The Hartree–Fock weight in H₂BO⁻, from energy moments

H₂BO⁻ is planar (yz), with B–O in that order along the twofold axis z. It has B–H = 1.28 Å, B–O = 1.28 Å and ∠HBO = 124°. Ĥ is the Coulomb Hamiltonian of 10 electrons (6 more are frozen) in 9 orbitals: 4a₁² 1b₂² 5a₁² 1b₁² 2b₂² of Hartree–Fock (RHF) in aug-cc-pVDZ, and the 4 virtual combinations closest to the STO-3G space. Its rounded integrals define a finite-basis problem, not the continuum one. Energies are in mEh, with totals counted from E(RHF) = −100.743 Eh. The Fock levels are 4a₁ −404 (39% on H), 1b₂ −292 (38% on O), 5a₁ −289 (64% on O), 1b₁ −202 (76% on O), 2b₂ −127 (53% on O), 2b₁ 555 (76% on B), 6a₁ 810 (54% on B), 3b₂ 916 (61% on B) and 7a₁ 1101 (66% on B). Percentages are uncertified weights of orbitals on sets of like atoms and, below, of vectors in excitations i → a of the RHF determinant (only the largest are listed).

ψ is the lowest of 1408 ¹A₁ states (in C₂v), with energy E₀. Bound w = |⟨Φ|ψ⟩|², for the RHF determinant Φ, from its Lanczos coefficients a_k (diagonal) and b_k, which encode its energy moments, and a sharp floor under the second level. Bounds are rounded outwards. Widths are taken from the printed bounds; other table entries, intermediate steps and diagnostics use unrounded values.

As exceptions, (V/D)², the share of the variance and the share of the slack come from the printed numbers.

The second ¹A₁ level (82% 1b₁ → 2b₁), rounded down, is β = 369. A verified Cholesky factorization of Ĥ − β plus a rank-one term proves that only ψ lies below it (this step needs the whole matrix, and is not timed below). So w is Φ's whole weight below 369. These are the heaviest excitations in ψ, each with the norm V and mean energy D of its part of ĤΦ, and the first-order weight (V/D)² (all uncertified):
excitation | coupling V | energy D | (V/D)² | weight in ψ
1b₁² → 2b₁² | 114 | 1020 | 0.012 | 0.010
5a₁ 1b₁ → 2b₁ 7a₁ | 138 | 1634 | 0.0071 | 0.0054
1b₁ → 2b₁ | 0 | – | 0 | 0.0026
1b₂ 1b₁ → 2b₁ 3b₂ | 89 | 1533 | 0.0034 | 0.0024
4a₁ 1b₂ → 6a₁ 3b₂ | 84 | 1910 | 0.0019 | 0.0022

Their V² make up 41% of the variance, b₁² = 337.76². With a₁ = 0, Cantelli's inequality gives w ≥ 369²/(369² + 337.76²) ≈ 0.544. Next, a₂ = 1854.30, so the Ritz values are 927.15 ∓ √(927.15² + 337.76²) = −59.61 and 1913.91. As E₀ is below the first, averaging (Ĥ − 1913.91)² in Φ gives w ≤ (337.76² + 1913.91²)/1973.52² ≈ 0.970 (Gauss). For the other side, the pivots of the Lanczos matrix minus β start from d₁ = −369, with d₂ = 1854.30 − 369 + 337.76²/369 = 1794.5. Closing the chain with a* = β + b₂²/d₂ = 369 + 848.72²/1794.5 = 770.4 makes β an eigenvalue, with the levels −101.1, 369 and 2356.8 (Gauss–Radau) and the lowest eigenvector (1, −0.2992, 0.2914). No spectrum with these moments has less weight below β (Chebyshev–Markov–Stieltjes), so w ≥ 1/(1 + 0.2992² + 0.2914²) ≈ 0.851.

Repeating this for 10 steps (17 ms to find a_k and b_k), the lowest levels also enclose E₀ (Lehmann, Ritz). The last column uses the uncertified w = 0.95262:
k | a_k | b_k | d_k | a* | E₀ ≥ | E₀ ≤ | w ≥ | w ≤ | width/(1 − w)
1 | 0 | 338 | −369 | 60 | −309.2 | 0 | 0.544 | 1 | 9.6
2 | 1854 | 849 | 1794 | 770 | −101.1 | −59.6 | 0.851 | 0.970 | 2.5
3 | 3594 | 1748 | 2824 | 1451 | −76.2 | −66.1 | 0.925 | 0.962 | 0.78
4 | 4416 | 2338 | 2965 | 2213 | −71.4 | −67.8 | 0.942 | 0.958 | 0.34
5 | 5144 | 2487 | 2931 | 2479 | −70.0 | −68.5 | 0.9488 | 0.9558 | 0.15
6 | 5439 | 2677 | 2960 | 2791 | −69.49 | −68.90 | 0.9512 | 0.9547 | 0.074
7 | 5500 | 2997 | 2709 | 3683 | −69.35 | −69.05 | 0.9520 | 0.9540 | 0.042
8 | 5716 | 2202 | 2033 | 2753 | −69.30 | −69.17 | 0.95239 | 0.95330 | 0.019
9 | 5044 | 2748 | 2290 | 3665 | −69.273 | −69.217 | 0.95253 | 0.95300 | 0.0099
10 | 5724 | 2567 | 2059 | 3568 | −69.266 | −69.242 | 0.95258 | 0.95281 | 0.0049

At k = 3, 75% of the slack is in the lower bound, whose spectrum puts 0.047 at 369. The true second level has 0.0046, and the heaviest excited levels have 0.0046 at 369 (82% 1b₁ → 2b₁), 0.0025 at 995 (58% 5a₁ → 7a₁) and 0.0025 at 1270 (20% 5a₁ 2b₂ → 6a₁ 3b₂), uncertified. Lowering β to 150 or 18 would leave w ≥ 0.848 or 0.536. Knowing E₀ = −69.26 would give Eckart's w ≥ 369/438.26 ≈ 0.841, and Gordon's w ≤ 1/(1 + (69.26/337.76)²) ≈ 0.960, and then [0.939, 0.956] at k = 2, [0.9494, 0.9541] at k = 3 and [0.9515, 0.9534] at k = 4.

Varying B–O, with new orbitals each time:
B–O | b₁ | a₂ | b₂ | β | w ≥ (Cantelli) | w at k = 2 | w later | heaviest excitation
1.10 Å | 333 | 1992 | 860 | 496 | 0.689 | [0.903, 0.975] | [0.9600, 0.9631] at k = 5 | 0.90% 1b₁² → 2b₁²
1.28 Å | 338 | 1854 | 849 | 369 | 0.544 | [0.851, 0.970] | [0.9512, 0.9547] at k = 6 | 1.0% 1b₁² → 2b₁²
1.50 Å | 342 | 1668 | 801 | 242 | 0.333 | [0.749, 0.963] | [0.9354, 0.9386] at k = 8 | 1.0% 1b₁² → 2b₁²
1.70 Å | 340 | 1496 | 749 | 152 | 0.166 | [0.615, 0.956] | [0.9111, 0.9159] at k = 9 | 1.9% 5a₁ 1b₁ → 2b₁ 6a₁
2.00 Å | 322 | 1257 | 656 | 54 | 0.027 | [0.368, 0.946] | [0.8526, 0.8568] at k = 11 | 4.1% 1b₁ → 2b₁

So w falls at each step from 1.10 Å to 2.00 Å.